Six protons and seven neutrons in the 0h11/2 shell with a delta force: bounds on the lowest I = 3/2, T = 1/2 level

Six protons and seven neutrons occupy one j = 11/2 orbit, a finite basis of 24 states. In MeV,
H = −2 n₀ − 2.04 n₁ − 0.49 n₂ − 0.85 n₃ − 0.26 n₄ − 0.64 n₅ − 0.16 n₆ − 0.61 n₇ − 0.11 n₈ − 0.71 n₉ − 0.06 n₁₀ − 1.32 n₁₁,
where n_J counts the pairs of angular momentum J = 0, …, 11 (isospin 1 for even J, 0 for odd). The pair energies are those of an attractive contact force whose spin-triplet strength is 2 times its singlet strength, scaled and rounded. Bound E, the lowest of the 322 levels with total spin I = 3/2 and isospin T = 1/2.

Bounds are rounded outwards (lower ones down, upper ones up), and the certificate's collected terms down. Gaps and percentages come from the printed numbers.

⟨H⟩ depends only on the mean n_J ≥ 0, so minimizing it under any conditions that every state obeys bounds E from below. There are 13·12/2 = 78 pairs, so E ≥ 78·(−2.04) = −159.12. Written as a sum over pairs, T² fixes Y = n₀ + n₂ + n₄ + n₆ + n₈ + n₁₀ at T(T + 1)/2 + 3·13·11/8 = 54. Likewise I² fixes X = 2 n₁ + 6 n₂ + 12 n₃ + 20 n₄ + 30 n₅ + 42 n₆ + 56 n₇ + 72 n₈ + 90 n₉ + 110 n₁₀ + 132 n₁₁ at I(I + 1) + 13·11·j(j + 1) = 15/4 + 20449/4 = 5116. These sum rules give −105.33, at n₀ ≈ 36.29, n₁₀ = 974/55 and n₁₁ = 24.

The square of the rank-k multipole operator (k = 2, …, 11) can't be negative. Recoupled into pairs, it is G_k = 13 + 2 Σ R_k(J) n_J ≥ 0, with R_k(J) = −12(−1)^J{11/2 11/2 J; 11/2 11/2 k} (a 6j symbol). The isovector one (k ≥ 1) is G′_k = 39 + 2 (Σ_(J even) − 3 Σ_(J odd)) R_k(J) n_J ≥ 0. The eleven holes form pairs too. In a channel of w = 2J + 1 (singlet) or 3(2J + 1) (triplet) states, reordering the operators counts h_J = n_J + w(1 − 2·13/24) ≥ 0 of them, so n₀ ≥ 1/4, n₁ ≥ 1/4, n₂ ≥ 5/4, n₃ ≥ 7/12, n₄ ≥ 9/4, n₅ ≥ 11/12, n₆ ≥ 13/4, n₇ ≥ 5/4, n₈ ≥ 17/4, n₉ ≥ 19/12, n₁₀ ≥ 21/4 and n₁₁ ≥ 23/12. The SO(5) quasi-spin Casimir gives n₀ = [(13 − v)(17 − v)/4 + t(t + 1) − 3/4]/12 at seniority v and reduced isospin t. State counting allows (v, t) = (3, 3/2), (3, 1/2), (5, 5/2), (5, 3/2) and (5, 1/2), with n₀ = 19/6, 35/12, 8/3, 9/4 and 2, and six more, down to 1/4, so n₀ ≤ 19/6.

Of these 34 inequalities the minimum violates 21. Each step imposes the violated one that raises the bound most. Only the closest runners-up are named, and bounds come from the unrounded minima.
1. Imposing n₀ ≤ 19/6 gives E ≥ −60.51, at n₀ = 19/6, n₁ = 24, n₂ ≈ 5.04 and n₁₀ ≈ 45.80. In its place, G₅ (which was −68) would give −72.46, G₉ (which was −60) would give −74.25 and G₇ (which was −61) would give −74.36.
2. G₃ = 13 − (6006 n₀ + 4998 n₁ + 3198 n₂ + 1006 n₃ − 1058 n₄ − 2450 n₅ − 2730 n₆ − 1722 n₇ + 294 n₈ + 2358 n₉ + 2574 n₁₀ − 2178 n₁₁)/3003 is −77.9 there. Imposing G₃ ≥ 0 gives E ≥ −53.58, at n₀ = 19/6, n₂ ≈ 25.83, n₆ ≈ 14.08, n₁₀ ≈ 10.92 and n₁₁ = 24. In its place, G′₁₁ (which was −95) would give −53.77, G₅ (which was −52) would give −56.15 and G′₂ (which was −84) would give −56.58.
3. G′₂ = 39 + (10010 n₀ − 27510 n₁ + 7562 n₂ − 15990 n₃ + 2690 n₄ + 210 n₅ − 2590 n₆ + 13314 n₇ − 5110 n₈ + 12090 n₉ − 550 n₁₀ − 18150 n₁₁)/5005 is −11.2 there. Imposing G′₂ ≥ 0 gives E ≥ −51.80, at n₀ = 19/6, n₂ ≈ 17.63, n₄ ≈ 19.27, n₇ ≈ 0.991, n₁₀ ≈ 13.93 and n₁₁ ≈ 23.01. In its place, n₉ ≥ 19/12 would give −52.13.
4. G′₁ = 39 − (286 n₀ − 834 n₁ + 262 n₂ − 714 n₃ + 206 n₄ − 498 n₅ + 118 n₆ − 186 n₇ − 2 n₈ + 222 n₉ − 154 n₁₀ + 726 n₁₁)/143 is −128 there. Imposing G′₁ ≥ 0 gives E ≥ −45.74, at n₀ = 19/6, n₁ ≈ 4.95, n₂ ≈ 10.49, n₆ ≈ 19.62, n₇ ≈ 7.56, n₁₀ ≈ 20.72 and n₁₁ ≈ 11.48. In its place, G₁₁ (which was −22) would give −47.43.
5. G′₁₁ = 39 − (1352078 n₀ + 3432198 n₁ + 817190 n₂ + 1470942 n₃ + 245157 n₄ + 302841 n₅ + 33649 n₆ + 26565 n₇ + 1771 n₈ + 759 n₉ + 23 n₁₀ + 3 n₁₁)/676039 is −6.4 there. Imposing G′₁₁ ≥ 0 gives E ≥ −44.14, at n₀ = 19/6, n₁ ≈ 4.13, n₄ ≈ 26.94, n₅ ≈ 3.94, n₇ ≈ 3.68, n₁₀ ≈ 23.89 and n₁₁ ≈ 12.25. In its place, G′₄ (which was −19) would give −44.80.
6. Imposing n₉ ≥ 19/12 gives E ≥ −43.94, at n₀ = 19/6, n₁ ≈ 4.06, n₄ ≈ 26.94, n₅ ≈ 4.99, n₇ ≈ 1.52, n₉ = 19/12, n₁₀ ≈ 23.89 and n₁₁ ≈ 11.85. In its place, n₃ ≥ 7/12 would give −43.97.
7. G₄ = 13 + (6006 n₀ + 4326 n₁ + 1614 n₂ − 1058 n₃ − 2593 n₄ − 2345 n₅ − 525 n₆ + 1659 n₇ + 2373 n₈ + 333 n₉ − 2871 n₁₀ + 1089 n₁₁)/3003 is −19.5 there. Imposing G₄ ≥ 0 gives E ≥ −43.76, at n₀ = 19/6, n₁ ≈ 4.96, n₂ ≈ 0.965, n₄ ≈ 14.66, n₆ ≈ 14.78, n₇ ≈ 6.68, n₉ = 19/12, n₁₀ ≈ 20.43 and n₁₁ ≈ 10.78. In its place, n₃ ≥ 7/12 would give −43.76.
8. Imposing n₃ ≥ 7/12 gives E ≥ −43.58, at n₀ = 19/6, n₁ ≈ 4.59, n₂ ≈ 1.70, n₃ = 7/12, n₄ ≈ 13.97, n₆ ≈ 14.57, n₇ ≈ 6.39, n₉ = 19/12, n₁₀ ≈ 20.59 and n₁₁ ≈ 10.85. In its place, G′₄ (which was −34) would give −43.67.
9. G′₄ = 39 + (6006 n₀ − 12978 n₁ + 1614 n₂ + 3174 n₃ − 2593 n₄ + 7035 n₅ − 525 n₆ − 4977 n₇ + 2373 n₈ − 999 n₉ − 2871 n₁₀ − 3267 n₁₁)/3003 is −30.2 there. Imposing G′₄ ≥ 0 gives E ≥ −43.50, at n₀ = 19/6, n₁ ≈ 3.27, n₂ ≈ 7.52, n₃ = 7/12, n₄ ≈ 7.80, n₅ ≈ 4.69, n₆ ≈ 13.85, n₇ ≈ 2.36, n₉ = 19/12, n₁₀ ≈ 21.67 and n₁₁ ≈ 11.52. In its place, G₁₀ (which was −2.7) would give −43.56.
10. G₅ = 13 − (14586 n₀ + 8466 n₁ − 102 n₂ − 5950 n₃ − 5695 n₄ − 307 n₅ + 4953 n₆ + 4269 n₇ − 2445 n₈ − 5625 n₉ + 4851 n₁₀ − 1089 n₁₁)/7293 is −12.5 there. Imposing G₅ ≥ 0 gives E ≥ −43.24, at n₀ = 19/6, n₁ ≈ 3.231, n₂ ≈ 5.480, n₃ = 7/12, n₄ ≈ 13.961, n₅ ≈ 4.666, n₆ ≈ 6.067, n₇ ≈ 2.451, n₈ ≈ 4.895, n₉ = 19/12, n₁₀ ≈ 20.430 and n₁₁ ≈ 11.486. In its place, n₈ ≥ 17/4 would give −43.46.
11. G₇ = 13 − (461890 n₀ + 100130 n₁ − 204782 n₂ − 132430 n₃ + 127585 n₄ + 135185 n₅ − 114855 n₆ − 107031 n₇ + 182055 n₈ − 102985 n₉ + 27775 n₁₀ − 3025 n₁₁)/230945 is −1.29 there. Imposing G₇ ≥ 0 gives E ≥ −43.05, at n₀ = 19/6, n₁ ≈ 3.024, n₂ ≈ 5.552, n₃ ≈ 1.102, n₄ ≈ 13.703, n₅ ≈ 4.178, n₆ ≈ 6.411, n₇ ≈ 2.640, n₈ ≈ 4.694, n₉ = 19/12, n₁₀ ≈ 20.473 and n₁₁ ≈ 11.473. In its place, G′₃ (which was −0.91) would give −43.23.
12. G′₃ = 39 − (6006 n₀ − 14994 n₁ + 3198 n₂ − 3018 n₃ − 1058 n₄ + 7350 n₅ − 2730 n₆ + 5166 n₇ + 294 n₈ − 7074 n₉ + 2574 n₁₀ + 6534 n₁₁)/3003 is −0.39 there. Imposing G′₃ ≥ 0 gives E ≥ −43.05, at n₀ = 19/6, n₁ ≈ 3.04, n₂ ≈ 5.52, n₃ ≈ 1.09, n₄ ≈ 13.69, n₅ ≈ 4.18, n₆ ≈ 6.47, n₇ ≈ 2.60, n₈ ≈ 4.69, n₉ ≈ 1.64, n₁₀ ≈ 20.45 and n₁₁ ≈ 11.45.
Now all 34 hold, and G′₁₁, n₉ ≥ 19/12 and n₃ ≥ 7/12 are no longer tight. For a certificate, subtract the conditions with rounded multipliers, collect terms, and give all 78 pairs the lowest coefficient:
H ≥ H − 0.521 (19/6 − n₀) − 0.2244 G₃ − 0.09713 G′₂ − 0.1051 G′₁ − 0.01471 G₄ − 0.03397 G′₄ − 0.2076 G₅ − 0.1469 G₇ − 0.003923 G′₃ − 0.9514 (Y − 54) − 0.00573 (X − 5116)
≥ 61.9587 − 1.3462 n₀ − 1.3464 n₁ − 1.3462 n₂ − 1.3464 n₃ − 1.3462 n₄ − 1.3464 n₅ − 1.3462 n₆ − 1.3463 n₇ − 1.3462 n₈ − 1.3462 n₉ − 1.3463 n₁₀ − 1.3461 n₁₁
≥ 61.9587 − 78·1.3464 ≥ −43.07. The unrounded certificate, which isn't printed, proves the stronger −43.05.
Leaving out one group at a time, the linear program falls to −48.56 without the G′_k, to −43.68 without seniority, to −43.47 without the odd-rank G_k and to −43.06 without the even-rank G_k, and can spare the hole pairs.

Trial states in this sector bound E from above. One of greatest G₂, with n_J ≈ 1.65, 1.37, 6.27, 2.73, 9.08, 3.42, 9.87, 3.20, 10.28, 4.32, 16.84, 8.96, gives E ≤ −36.59. The best I = 3/2, T = 1/2 vector in 32,194 determinants (18 s), with n_J ≈ 2.38, 1.53, 5.24, 2.21, 8.49, 3.21, 10.65, 3.61, 11.28, 4.86, 15.97, 8.59, gives E ≤ −37.46. The best vector's excess of 5.61 MeV over −43.07 comes from the certificate's terms (multiplier times value in the unrounded state), led by 0.09713·12.3 for G′₂ (21%), 0.2244·4.36 for G₃ (17%), 0.2076·3.96 for G₅ (15%), 0.1469·5.36 for G₇ (14%) and 0.1051·5.65 for G′₁ (11%).

For O of the form a†a†a† (T1) or a†a†a (T2), the three-body terms of O†O + OO† ≥ 0 cancel, which leaves 61 matrix conditions on the n_J, of size ≤ 12. Step 12 violates 43, above all T2 at rank 7/2 and isospin 1/2. That one implies 5 n₀ − n₁ + 11 n₂ + 12 n₃ + 7 n₄ + 6 n₆ − 5 n₇ + 20 n₈ + 84 n₉ − 26 n₁₀ − 23 n₁₁ ≥ 0, where step 12 has −355, and this cut alone gives −42.83. With all 61, a minimum (uncertified) has n_J ≈ 3.17, 2.31, 5.33, 1.81, 8.39, 2.85, 9.57, 3.42, 11.20, 4.51, 16.34, 9.10.
conditions | E ≥ | gap | time
sum rules | −105.33 | 1245% | <1 ms
linear program | −43.05 | 103% | 8 ms
+ T1 | −42.25 | 88% | 50 ms
+ T2 | −40.25 | 51% | 0.1 s
Gaps to the upper bound are shares of the 5.45 MeV of binding below −32.01, the mean energy of all T = 1/2 states. So −40.25 ≤ E ≤ −37.46 MeV, with the lower bound from the T2 row, whose own certificate isn't printed.

Adding ⟨H⟩ ≤ −37.46 and extremizing each n_J encloses its mean in the true lowest state.
J | linear program | + T1, T2
0 | 0.25 to 3.17 | 0.95 to 3.17
1 | 0.25 to 5.81 | 0.63 to 3.81
2 | 1.25 to 12.67 | 2.61 to 8.62
3 | 0.58 to 7.66 | 0.86 to 4.56
4 | 2.25 to 17.70 | 3.21 to 13.03
5 | 0.91 to 8.72 | 1.38 to 5.54
6 | 3.25 to 19.97 | 7.21 to 13.76
7 | 1.25 to 11.02 | 1.88 to 6.98
8 | 4.25 to 27.58 | 8.29 to 22.50
9 | 1.58 to 11.82 | 3.19 to 8.29
10 | 6.33 to 22.05 | 9.56 to 18.53
11 | 4.47 to 11.47 | 6.07 to 9.55